Three spin-½ fermions in a tilted box, in one dimension

Three spin-½ fermions (ħ = m = 1) move in the continuum between hard walls at x = ±2, in the potential v(x) = 0.5x. They have the Rydberg-dressed repulsion w(r) = 2/[1 + r⁶]. E is the lowest doublet, and E′ the lowest quartet.

Bounds, including those on one-particle levels, are rounded outwards (lower ones down, upper ones up). Gaps come from the printed numbers.

The lowest one-particle levels are:
orbital | free wavenumber | energy to first order in v | certified at least
1 | (1/4)π | 0.308 + 0 | 0.177
2 | (1/2)π | 1.234 + 0 | 1.266
3 | (3/4)π | 2.776 + 0 | 2.800
4 | π | 4.935 + 0 | 4.950
Dropping w gives E ≥ 2 × 0.177 + 1.266 = 1.620.

A preliminary trial state gives E ≤ 4.15. Bazley's inequality w ≥ P[P(w + c)⁻¹P]⁻¹P − c holds for any projection P and shift c > 0. If P keeps the orbital products with energy under the cutoff 4.15 + 3c, all others stay at or above 4.15, and a finite matrix gives the bound. Projected singly, the pairs in the orbitals (1,1,2), even or odd under exchange, would trade means for harmonic means:
pair | number | ⟨w⟩ | 1/⟨1/(w + 0.02)⟩ − 0.02
(1,1) even | 1 | 1.434 | 0.389
(1,2) odd | 1.5 | 0.968 − 0.451 ≈ 0.517 | 0.079
(1,2) even | 0.5 | 0.968 + 0.451 ≈ 1.419 | 0.294
First order is about 1.620 + 1.434 + 1.5 × 0.517 + 0.5 × 1.419 ≈ 4.539. The cutoff 4.21 keeps three doublets and gives 3.056. The best trial state's main configurations in the first eight orbitals have these uncertified weights.
orbitals | energy | in that matrix's lowest state | in the best trial state
(1,1,2) | 2 × 0.177 + 1.266 = 1.620 | 0.8917 | 0.8762
(1,1,3) | 2 × 0.177 + 2.800 = 3.154 | 0.0675 | 0.0537
(1,2,3) | 0.177 + 1.266 + 2.800 = 4.243 | left out | 0.0517
(1,1,4) | 2 × 0.177 + 4.950 = 5.304 | left out | 0.0113
(2,3,3) | 1.266 + 2 × 2.800 = 6.866 | left out | 0.0019
(2,2,3) | 2 × 1.266 + 2.800 = 5.332 | left out | 0.0019
(1,2,4) | 0.177 + 1.266 + 4.950 = 6.393 | left out | 0.0012
all others | – | 0.0408 | 0.0021

Rayleigh–Ritz gives upper bounds, and gaps are relative to w's effect, 2.53.
c | cutoff | states | lower | upper | gap | time
0.02 | 4.21 | 3 | 3.05 | 4.41 | 54% | 20 ms
1 | 7.15 | 11 | 4.04 | 4.16 | 4.7% | 30 ms
3 | 13.15 | 33 | 4.136 | 4.148 | 0.47% | 40 ms
7 | 25.15 | 97 | 4.1435 | 4.1458 | 0.091% | 50 ms
15 | 49.15 | 288 | 4.145070 | 4.145169 | 0.0039% | 90 ms
30 | 94.15 | 811 | 4.1451404 | 4.1451454 | 0.00020% | 0.40 s
At the fixed cutoff 49.15, c = 0.75 gives 4.144337, c = 7.5 gives 4.144988, c = 15 gives 4.145070 and c = 16.5 gives only the omitted states' 49.15 − 3 × 16.5 = −0.35. Altogether 4.1451404 ≤ E ≤ 4.1451454.

The same method encloses the other state.
state | bound without w | main orbitals and weight | lower | upper | minus E
lowest quartet | 4.243 | (1,2,3), 97% | 5.990822 | 5.990835 | [1.8456766, 1.8456946]

Other repulsions give:
w | E | E′ − E
0.2/[1 + r⁶] | [1.90873, 1.90874] | [2.52348, 2.52350]
0.5/[1 + r⁶] | [2.32166, 2.32167] | [2.38636, 2.38638]
1/[1 + r⁶] | [2.96887, 2.96889] | [2.18372, 2.18375]
3/[1 + r⁶] | [5.21007, 5.21017] | [1.55955, 1.55968]